Does a stack of five dielectric layers reflect at every angle up to 45°?

An infinite stack of period 1 has thicknesses d = 0.15, 0.2, 0.5, 0.1 and 0.05 and permittivities ε = 10, 2, 4, 2.5 and 2. Let ν be the period over the vacuum wavelength, and λ = (2πν)². Light that has angle θ in vacuum obeys −(p u′)′ = λ w u, with p = 1 and w = ε − sin²θ for TE waves, or p = 1/ε and w = 1 − sin²θ/ε for TM waves. The first gap runs from ν₁ to ν₂. Is any frequency in it for both polarizations and all θ ≤ 45°?

Bounds are rounded outwards (lower ones down, upper ones up). Percentages come from the printed numbers.

As θ grows w falls, so by min–max every edge rises, and only ν₂ at 0° and ν₁ at 45° matter. At 0° the two polarizations have the same bands, so start there with TE. The edges are the two lowest antiperiodic eigenvalues λⱼ = 1/xⱼ, and by Hadamard's theorem the period's transfer matrix has (2 + tr T)/4 = Π(1 − λxⱼ). A layer with r = d/p, m = wd and φ² = λrm multiplies (u, pu′) by [[cos φ, r sin φ/φ], [−λm sin φ/φ, cos φ]]. The running product T is a power series with exact rational coefficients, shown here cut short and rounded:

through layer | r | m | T₁₁ | T₁₂ | T₂₁ | T₂₂
1 | 0.15 | 1.5 | 1 − 0.1125λ + 0.0021094λ² | 0.15 − 0.005625λ | −1.5λ + 0.05625λ² | 1 − 0.1125λ + 0.0021094λ²
2 | 0.2 | 0.4 | 1 − 0.4525λ + 0.022126λ² | 0.35 − 0.036792λ | −1.9λ + 0.16658λ² | 1 − 0.2125λ + 0.0099260λ²
3 | 0.5 | 2 | 1 − 1.9025λ + 0.53167λ² | 0.85 − 0.401375λ | −3.9λ + 2.3549λ² | 1 − 1.4125λ + 0.34809λ²
4 | 0.1 | 0.25 | 1 − 2.305λ + 0.79259λ² | 0.95 − 0.55367λ | −4.15λ + 2.8803λ² | 1 − 1.6375λ + 0.46700λ²
5 | 0.05 | 0.1 | 1 − 2.515λ + 0.94254λ² | 1 − 0.63796λ | −4.25λ + 3.1213λ² | 1 − 1.735λ + 0.52654λ²

The full, unrounded product has
(2 + tr T)/4 ≈ 1 − 1.0625 λ + 0.3672724 λ² − 0.04943458 λ³ + 0.003521984 λ⁴ − 0.0001553121 λ⁵ + …

The xⱼ are the Green's operator's eigenvalues, all positive, and Newton's identities give its traces sₙ = Σ xⱼⁿ:
s₁ = Σr Σm/4 = 1×4.25/4 = 1.0625
s₂ ≈ 1.0625 s₁ − 0.3672724 × 2 ≈ 0.3943615
s₃ ≈ 1.0625 s₂ − 0.3672724 s₁ + 0.04943458 × 3 ≈ 0.1770859
s₄ ≈ 1.0625 s₃ − 0.3672724 s₂ + 0.04943458 s₁ − 0.003521984 × 4 ≈ 0.08175198
s₅ ≈ 1.0625 s₄ − 0.3672724 s₃ + 0.04943458 s₂ − 0.003521984 s₁ + 0.0001553121 × 5 ≈ 0.03835226

Since x₁ ≤ s₁, ν₁ ≥ 0.154 (Lyapunov, Krein). The ratio sₙ/sₙ₋₁ bounds x₁ from below, being a weighted mean of the xⱼ. Likewise the roots of (s₃ − xs₂)(s₅ − xs₄) = (s₄ − xs₃)² are Ritz values, and bound x₁ and x₂ from below. From these s₂ to s₅, x² − 0.735483x + 0.122962 ≈ 0, so x₁ ≥ 0.47851 and x₂ ≥ 0.256. Each leaves less of s₅ for the other: x₁⁵ + x₂⁵ ≤ s₅, with x₂ ≤ x₁, gives x₁ ≤ 0.51789 and x₂ ≤ 0.422. The exact traces confirm all four. Without rounding, in terms of ν = 1/(2π√x), and ending at other traces, against a true gap of about 0.03484 (uncertified, from the roots of 2 + tr T):

last trace | ν₁ | ν₂ | share of the gap proved
1 | ≥ 0.154 | ≥ 0.218 | none
2 | [0.200, 0.262] | ≥ 0.238 | none
3 | [0.212, 0.238] | ≥ 0.239 | 2.87%
4 | [0.217, 0.234] | [0.241, 0.660] | 20.1%
5 | [0.2211, 0.2301] | [0.245, 0.314] | 42.8%
6 | [0.2244, 0.2263] | [0.254, 0.267] | 79.5%
7 | [0.22517, 0.22538] | [0.2591, 0.2609] | 96.8%
8 | [0.225255, 0.225276] | [0.25997, 0.26021] | 99.6%
9 | [0.2252635, 0.2252657] | [0.260084, 0.260116] | 99.9%

For TM at 45°:

through layer | r | m | T₁₁ | T₁₂ | T₂₁ | T₂₂
1 | 1.5 | 0.1425 | 1 − 0.106875λ + 0.0019037λ² | 1.5 − 0.0534375λ | −0.1425λ + 0.0050766λ² | 1 − 0.106875λ + 0.0019037λ²
2 | 0.4 | 0.15 | 1 − 0.193875λ + 0.0078606λ² | 1.9 − 0.14519λ | −0.2925λ + 0.026883λ² | 1 − 0.361875λ + 0.015526λ²
3 | 2 | 0.4375 | 1 − 1.2164λ + 0.26366λ² | 3.9 − 1.9919λ | −0.73λ + 0.30347λ² | 1 − 1.6306λ + 0.39049λ²
4 | 0.25 | 0.08 | 1 − 1.4089λ + 0.35232λ² | 4.15 − 2.4393λ | −0.81λ + 0.40835λ² | 1 − 1.9526λ + 0.56720λ²
5 | 0.1 | 0.0375 | 1 − 1.4918λ + 0.39585λ² | 4.25 − 2.6425λ | −0.8475λ + 0.46273λ² | 1 − 2.1101λ + 0.66244λ²

The full, unrounded product has
(2 + tr T)/4 ≈ 1 − 0.90046875 λ + 0.2645703 λ² − 0.03051558 λ³ + 0.001870483 λ⁴ − 7.108841×10⁻⁵ λ⁵ + …

s₁ = Σr Σm/4 = 4.25×0.8475/4 = 0.90046875
s₂ ≈ 0.90046875 s₁ − 0.2645703 × 2 ≈ 0.2817034
s₃ ≈ 0.90046875 s₂ − 0.2645703 s₁ + 0.03051558 × 3 ≈ 0.1069746
s₄ ≈ 0.90046875 s₃ − 0.2645703 s₂ + 0.03051558 s₁ − 0.001870483 × 4 ≈ 0.04179333
s₅ ≈ 0.90046875 s₄ − 0.2645703 s₃ + 0.03051558 s₂ − 0.001870483 s₁ + 7.108841×10⁻⁵ × 5 ≈ 0.01659876

From these s₂ to s₅, x² − 0.621978x + 0.0878319 ≈ 0, so x₁ ≥ 0.40523 and x₂ ≥ 0.216. Then x₁ ≤ 0.43805 and x₂ ≤ 0.356. The exact traces confirm all four. Without rounding, in terms of ν = 1/(2π√x), and ending at other traces, against a true gap of about 0.038563:

last trace | ν₁ | ν₂ | share of the gap proved
1 | ≥ 0.167 | ≥ 0.237 | none
2 | [0.218, 0.285] | ≥ 0.259 | none
3 | [0.230, 0.259] | ≥ 0.260 | 2.59%
4 | [0.236, 0.255] | [0.262, 0.716] | 18.2%
5 | [0.2404, 0.2501] | [0.266, 0.342] | 41.2%
6 | [0.2439, 0.2459] | [0.277, 0.291] | 80.6%
7 | [0.24473, 0.24495] | [0.2823, 0.2843] | 96.9%
8 | [0.244818, 0.244839] | [0.28325, 0.28350] | 99.6%
9 | [0.2448267, 0.2448288] | [0.283372, 0.283406] | 99.9%

So ν₁ at 45° lies in [0.2448267, 0.2448288] for TM, and nine traces likewise put it in [0.23731, 0.23732] for TE, against [0.260084, 0.260116] for ν₂ at 0°. Hence 0.2448288 < ν < 0.260084 is in the gap throughout, which is 44% of the gap proved at 0°.